Making a bootstrap see the offset charge of a loop of three Josephson junctions

Superconducting islands 1 and 2 and the ground, 0, are joined by the junctions 1–0, 1–2 and 2–0 (area 0.5). A junction of the default area, 1, has capacitance C and Josephson energy 0.5, in units of e²/2C. H = 4(n − g)ᵀc⁻¹(n − g) + V, where c is the capacitance matrix in units of C, nⱼ = −i ∂/∂φⱼ counts Cooper pairs, with no cut-off, the offset charges are g = (0.4, 0.75), and
  V = −0.5 cos φ₁ − 0.25 cos φ₂ − 0.5 cos(φ₁ − φ₂).
Bound the ground energy E₀.

Bounds, including those on the charging energy, ε and the shift, are rounded outwards (lower ones down, upper ones up). Gaps and percentages come from the printed numbers.

Here c = [2, −1; −1, 1.5], so the charging energy at g = 0 is 3n₁² + 4n₁n₂ + 4n₂². With the offsets it is 3n₁² + 4n₁n₂ + 4n₂² − 5.4n₁ − 7.6n₂ + 3.93. With uⱼ = exp(iφⱼ), n − g has the same commutators as n, so squares alone can't prove more than the ground energy at g = 0. But charges are integers, which makes each of these products P nonnegative:
  n₁(n₁ − 1), n₂(n₂ − 1), (n₁ + n₂ − 1)(n₁ + n₂ − 2), (n₁ − n₂)(n₁ − n₂ + 1)

Subtracting
  1.1n₁(n₁ − 1) + 0.4n₂(n₂ − 1)
leaves the charging energy 1.9n₁² + 4n₁n₂ + 3.6n₂² − 4.3n₁ − 7.2n₂ + 3.93, which is at least 0.3014 for all real n. Its offset can only raise the energy, so E₀ ≥ 0.3014 + min ε, where ε is the local energy of any exp F under 1.9n₁² + 4n₁n₂ + 3.6n₂² + V. Take
  F = 0.24 cos φ₁ + 0.05 cos φ₂ + 0.29 cos(φ₁ − φ₂)
  ∂₁F = −0.24 sin φ₁ − 0.29 sin(φ₁ − φ₂)
  ∂₂F = −0.05 sin φ₂ + 0.29 sin(φ₁ − φ₂)
  ε = −0.122295 − 0.0672 cos φ₁ − 0.06304 cos φ₂ + 0.05472 cos 2φ₁ + 0.024 cos(φ₁ + φ₂) − 0.089 cos(φ₁ − φ₂) + 0.0045 cos 2φ₂ − 0.00696 cos(2φ₁ − φ₂) + 0.0232 cos(φ₁ − 2φ₂) + 0.063075 cos(2φ₁ − 2φ₂)
A sum of squares proves ε ≥ −0.31, so E₀ ≥ −0.0086. With more harmonics,
  F = 0.27 cos φ₁ + 0.06 cos φ₂ − 0.01 cos 2φ₁ + 0.33 cos(φ₁ − φ₂) − 0.01 cos(2φ₁ − 2φ₂)
  ε = −0.15809 − 0.00842 cos φ₁ − 0.02509 cos φ₂ − 0.006745 cos 2φ₁ + 0.03174 cos(φ₁ + φ₂) − 0.0275 cos(φ₁ − φ₂) + 0.00652 cos 2φ₂ − 0.01026 cos 3φ₁ − 0.0024 cos(2φ₁ + φ₂) − 0.00459 cos(2φ₁ − φ₂) + 0.03114 cos(φ₁ − 2φ₂) + 0.00038 cos 4φ₁ + 0.00066 cos(3φ₁ − φ₂) + 0.021675 cos(2φ₁ − 2φ₂) + 0.00054 cos(3φ₁ − 2φ₂) − 0.00192 cos(2φ₁ − 3φ₂) − 0.00004 cos(4φ₁ − 2φ₂) − 0.0099 cos(3φ₁ − 3φ₂) + 0.0003 cos(4φ₁ − 4φ₂)
Now ε ≥ −0.25, so E₀ ≥ 0.0514. On the charge states (−1, 1), (−1, 2), (0, 1), (1, 0), (1, 1),
  H = [4.73, −0.125, −0.25, 0, 0; −0.125, 5.13, −0.25, 0, 0; −0.25, −0.25, 0.33, −0.25, −0.25; 0, 0, −0.25, 1.53, −0.125; 0, 0, −0.25, −0.125, 1.93],
and the vector (0.06, 0.05, 1, 0.2, 0.16) gives E₀ ≤ 0.212.

Level L imposes ⟨O†O⟩ ≥ 0 on products of up to L of V's exponentials, or up to L − 1 and one charge, and ⟨O†PO⟩ ≥ 0 on products of up to L − 1. The duals are checked exactly. The gap is the distance to the best upper bound, relative to the shift E₀(g) − E₀(0) ≈ 0.292.

L | free moments | lower bound without P | with P | gap | seconds
1 | 20 | −0.20 | 0.008 | 0.63 | 0.04
2 | 98 | −0.0995 | 0.1901 | 0.010 | 0.4
3 | 248 | −0.098656 | 0.193047 | 7.2×10⁻⁵ | 8

A trial state with all |nⱼ| ≤ 15 gives E₀ ≤ 0.193068. At g = 0, the last bound without P and a similar trial state put E₀(0) in [−0.098656, −0.098651], so the shift lies in [0.291698, 0.291724]. At level 2 the heaviest term with P is about 0.90 O†PO, with P = n₂(n₂ − 1) and O ≈ 1 − 0.1u₁ + 0.1u₁⁻¹ − 0.1u₁⁻¹u₂, rounded to tenths and without any smaller terms.

kept at level 2 (selected cases) | lower bound | part of the full gain
no P | −0.0995 | 0%
only ⟨P⟩ ≥ 0 | 0.1304 | 79.4%
only single islands' P | 0.1897 | 99.9%
only P = n₁(n₁ − 1) | 0.1782 | 95.9%
only P = n₂(n₂ − 1) | 0.0532 | 52.7%
only P = (n₁ + n₂ − 1)(n₁ + n₂ − 2) | −0.0440 | 19.2%
everything | 0.1901 | 100%

The last optimum without P has ⟨n⟩ = g, and its least ⟨P⟩ is ⟨n₁(n₁ − 1)⟩ = −0.21, which no integer charge allows.

As the first offset varies, with the products P shifted to follow it:

g₁ | E₀, from level 2 and a trial state
0 | [0.1327, 0.1346]
0.2 | [0.0552, 0.0569]
0.6 | [0.4772, 0.4818]
0.8 | [0.3987, 0.4023]